The spectral gap from a supersymmetric partner

(a) On the line let W = −(1/2)e^(−x) − 3/2 + (1/4)e^x and H₋ = −d²/dx² + W² − W′. Its gap Δ is the slowest relaxation rate of the diffusion dX = −2W(X)dt + √2·dB. Bound Δ.
(b) As in (a), with W = −(1/2)e^(−x) − 3/2 + (1/2)e^x.

Bounds are rounded outwards (lower ones down, upper ones up). Percentages come from the rounded numbers as printed.

(a) With Q = d/dx + W, H₋ = Q†Q annihilates the normalizable exp(−∫W). QQ† has the same spectrum without that zero, so Δ is the lowest level of H = QQ† = −d²/dx² + V, with V = W² + W′. Put y = e^(−x) > 0, so that y′ = −y and V = y²/4 + 2y + 2 − 1/(2y) + 1/(16y²).

As H = H₋ + 2W′ and
  y(2W′ − 7/5) = y² − 7y/5 + 1/2 = (y − 7/10)² + 1/100 ≥ 0
the Bakry–Émery bound is Δ ≥ 7/5 = 1.4.

For real w(x), integrating ‖ψ′ + wψ‖² by parts gives H = A†A + U, with A = d/dx + w and U = V + w′ − w². As A†A ≥ 0, Δ ≥ inf U, and a number lies under U if the difference can be written with no negative term.

With w = a/y, U = y²/4 + 2y + 2 + (a − 1/2)/y + (1/16 − a²)/y², and inf U is largest near a = 0.105. For w = 1/(6y),
  w′ = 1/(6y) and w² = 1/(36y²)
  U = y²/4 + 2y + 2 − 1/(3y) + 5/(144y²)
  y²(U − 3/2) = y⁴/4 + 2y³ + y²/2 − y/3 + 5/144 = (y − 1/6)²(y²/4 + 25y/12 + 19/16) + y/216 + 1/576 ≥ 0
so Δ ≥ 3/2 = 1.5.

With w = b + a/y, U = y²/4 + 2y + 2 − b² + (−2ab + a − 1/2)/y + (1/16 − a²)/y², and inf U is largest near a = 0.250 and b = −0.862. For w = 1/(4y) − 1,
  w′ = 1/(4y) and w² = 1 − 1/(2y) + 1/(16y²)
  U = y²/4 + 2y + 1 + 1/(4y)
  y(U − 12/5) = y³/4 + 2y² − 7y/5 + 1/4 = (49/25)(y − 5/14)² + y³/4 + y²/25 ≥ 0
so Δ ≥ 12/5 = 2.4.

With w = ky + b + a/y, U = (1/4 − k²)y² + (−2bk − k + 2)y − 2ak − b² + 2 + (−2ab + a − 1/2)/y + (1/16 − a²)/y², and inf U is largest near a = 0.250, b = −0.766 and k = −0.500. For w = −y/2 − 3/4 + 1/(4y),
  w′ = y/2 + 1/(4y) and w² = y²/4 + 3y/4 + 5/16 − 3/(8y) + 1/(16y²)
  U = 7y/4 + 27/16 + 1/(8y)
  y(U − 13/5) = 7y²/4 − 73y/80 + 1/8 = (7/4)(y − 73/280)² + 271/44800 ≥ 0
so Δ ≥ 13/5 = 2.6.

No orthogonality is needed for an upper bound on the partner. Take ψ = φ = y² e^(−6y), so that ψ′/φ = 6y − 2. Averaging over the normalized φ², ⟨yⁿ⁺¹⟩/⟨yⁿ⟩ = (n + 4)/12, so ⟨1/y²⟩ = 24, ⟨1/y⟩ = 4, ⟨y⟩ = 1/3 and ⟨y²⟩ = 5/36. Then
  kinetic = ⟨36y² − 24y + 4⟩ = 5 − 8 + 4 = 1
  potential = ⟨y²/4 + 2y + 2 − 1/(2y) + 1/(16y²)⟩ = 5/144 + 2/3 + 2 − 2 + 3/2 = 317/144
and Δ ≤ 1 + 317/144 = 461/144 < 3.21.

So 2.60 ≤ Δ ≤ 3.21, a gap of 21% of Δ itself. Numerically (uncertified) Δ ≈ 2.845. On the same scale the lower bounds 1.40, 1.50, 2.40 and 2.60 miss it by 51%, 47%, 16% and 8.6%, and the upper by 13%.

(b) Put y = e^(−x) > 0, so that y′ = −y and V = y²/4 + 2y + 7/4 − 1/y + 1/(4y²).

As H = H₋ + 2W′ and
  y(2W′ − 2) = y² − 2y + 1 = (y − 1)² ≥ 0
the Bakry–Émery bound is Δ ≥ 2.

With w = b + a/y, U = y²/4 + 2y + 7/4 − b² + (−2ab + a − 1)/y + (1/4 − a²)/y², and inf U is largest near a = 0.500 and b = −1.03. For w = 1/(2y) − 1,
  w′ = 1/(2y) and w² = 1 − 1/y + 1/(4y²)
  U = y²/4 + 2y + 3/4 + 1/(2y)
  y(U − 11/4) = y³/4 + 2y² − 2y + 1/2 = 2(y − 1/2)² + y³/4 ≥ 0
so Δ ≥ 11/4 = 2.75.

With w = ky + b + a/y, U = (1/4 − k²)y² + (−2bk − k + 2)y − 2ak − b² + 7/4 + (−2ab + a − 1)/y + (1/4 − a²)/y², and inf U is largest near a = 0.500, b = −0.852 and k = −0.500. For w = −y/2 − 3/4 + 1/(2y),
  w′ = y/2 + 1/(2y) and w² = y²/4 + 3y/4 + 1/16 − 3/(4y) + 1/(4y²)
  U = 7y/4 + 27/16 + 1/(4y)
  y(U − 3) = 7y²/4 − 21y/16 + 1/4 = (7/4)(y − 3/8)² + 1/256 ≥ 0
so Δ ≥ 3.

Take ψ = φ = y² e^(−3y), so that ψ′/φ = 3y − 2. Averaging over the normalized φ², ⟨yⁿ⁺¹⟩/⟨yⁿ⟩ = (n + 4)/6, so ⟨1/y²⟩ = 6, ⟨1/y⟩ = 2, ⟨y⟩ = 2/3 and ⟨y²⟩ = 5/9. Then
  kinetic = ⟨9y² − 12y + 4⟩ = 5 − 8 + 4 = 1
  potential = ⟨y²/4 + 2y + 7/4 − 1/y + 1/(4y²)⟩ = 5/36 + 4/3 + 7/4 − 2 + 3/2 = 49/18
and Δ ≤ 1 + 49/18 = 67/18 < 3.73.

So 3.00 ≤ Δ ≤ 3.73, a gap of 22% of Δ itself. Numerically (uncertified) Δ ≈ 3.317. On the same scale the lower bounds 2.00, 2.75 and 3.00 miss it by 40%, 17% and 9.6%, and the upper by 12%.